The ground-state spin of Fe₇ as an elongated triangular pyramid

All 7 sites are Fe³⁺ (s = 5/2). H = Σ J Sᵢ·Sⱼ over 12 bonds (model values, cm⁻¹):
J = 20 on 1–4, 2–5, 3–6
J = 10 on 1–2, 1–3, 1–7, 2–3, 2–7, 3–7, 4–5, 4–6, 5–6
Without diagonalizing, which total spin from 1/2 to 35/2 has the least energy E(S)? M is the total Sᶻ.

Bounds are rounded outwards (lower ones down, upper ones up). Differences and the percentage come from the printed bounds.

Lieb–Mattis fails on the loop 1–2–3–1, with its 3 antiferromagnetic bonds. A best collinear state turns 2, 3, 4 down and frustrates 1–7, 2–3, 5–6, for an energy −937.5 + 2×187.5 = −562.5 and |M| = 5/2.

S(A) sums the spins on the sites A, and a ⊗ b → c gives the sizes of two spins and of their sum. In a coupled state Sᵢ acts as gᵢS(A) (projection theorem), with g = 1 at first. Joining A to B adds the energy K times the product S(A)·S(B), where K = Σ J gᵢgⱼ over the bonds between them:
  Align S(1,5) to 5: g = 1/2.
  Align S(2,4) to 5: g = 1/2.
  Align S(6,7) to 5: g = 1/2.
  S(1,5) with S(2,4), 5 ⊗ 5 → 1: product (2 − 30 − 30)/2 = −29, K = 2×10×(1/2)×(1/2) + 2×20×(1/2)×(1/2) = 15, energy −435; g scales by 1/2 and 1/2.
  S₃ with S(6,7), 5/2 ⊗ 5 → 5/2: product (8.75 − 8.75 − 30)/2 = −15, K = 20×(1/2) + 10×(1/2) = 15, energy −225; g scales by (8.75 − 15)/8.75 = −5/7 and 12/7.
  S(1,2,4,5) with S(3,6,7), 1 ⊗ 5/2 → 3/2: product (3.75 − 2 − 8.75)/2 = −3.5, K = 2×10×(−5/7)×(1/4) + 4×10×(1/4)×(6/7) = 5, energy −17.5.
So min E ≤ −435 − 225 − 17.5 = −677.5, with S = 3/2. A matrix-product state certifies E(5/2) ≤ −710.39. Any sector with a lower bound above that is out.

Split H − 50M into solvable pieces, whose minima add up to a lower bound. M′ is a piece's own M:
  20 S₁·S₄ − 20M′ is least at 5/2 ⊗ 5/2 → 0: 20×(−8.75) − 20×0 = −175; likewise S₂·S₅ and S₃·S₆
  5 S(4,5,6)² − 30M′ is least at spin 5/2: 5×8.75 − 30×(5/2) = −31.25
  5 S(1,2,3,7)² − 30M′ is least at spin 2: 5×6 − 30×2 = −30
The pieces' fields total 30 + 20 = 50 on 1…6; 30 on 7. The field missing on single spins costs at most 20×(5/2) = 50. Subtract the squares' s(s+1) terms, 306.25. The sum is −3×175 − 31.25 − 30 − 50 − 306.25 = −942.5, so at M = S, E(S) ≥ −942.5 + 50S. That reaches −710.39 at S ≈ 4.64, and excludes S ≥ 11/2.

A moment bound minimizes ⟨H⟩ requiring only ⟨O†O⟩ ≥ 0 for spin polynomials O of a given degree (at degree 3, scalars and vectors on connected sites), and that S² acts as S(S+1) in the moments used. Optimality adds two facts about a sector's lowest state: ⟨[H, Sᵢ·Sⱼ×Sₖ]⟩ = 0, and ⟨[O, [H, O]]⟩ ≥ 0 for O = Σ c Sᵢ·Sⱼ. Certified bounds on E(S) (costs are for S = 5/2), with a dash where one wasn't run:
S | multiplets | degree 1 (6 moments, <0.1 s) ≥ | degree 2 (56, <0.1 s) ≥ | + optimality (56, <0.1 s) ≥ | + degree 3 (286, 0.2 s) ≥ | trial ≤
1/2 | 1050 | −814.38 | −720.38 | −717.66 | −707.42 | −701.68
3/2 | 1974 | −818.30 | −727.25 | −724.35 | −715.96 | −710.24
5/2 | 2666 | −809.38 | −720.87 | −718.25 | −711.22 | −710.39
7/2 | 3060 | −788.38 | −694.90 | −692.34 | −684.67 | −679.75
9/2 | 3150 | −755.44 | −656.44 | – | – | –
The spins not listed are already excluded.

Degree 1 removes none; degree 2 removes S = 7/2 and 9/2; optimality removes none; degree 3 removes S = 1/2. E(5/2) is enclosed to 0.83 cm⁻¹ (0.12% of 710.39). The bounds don't decide between S = 3/2 and 5/2. The trial energy for S = 3/2 is 0.15 cm⁻¹ above that for 5/2, and E(3/2) is enclosed to 5.72.

Uncertified mean ⟨Sᶻᵢ⟩ at M = S = 5/2 in the last relaxation (trial state in brackets): −0.41 (−0.40) on {1,2,3}, 0.44 (0.43) on {4,5,6}, 2.41 (2.41) on {7}.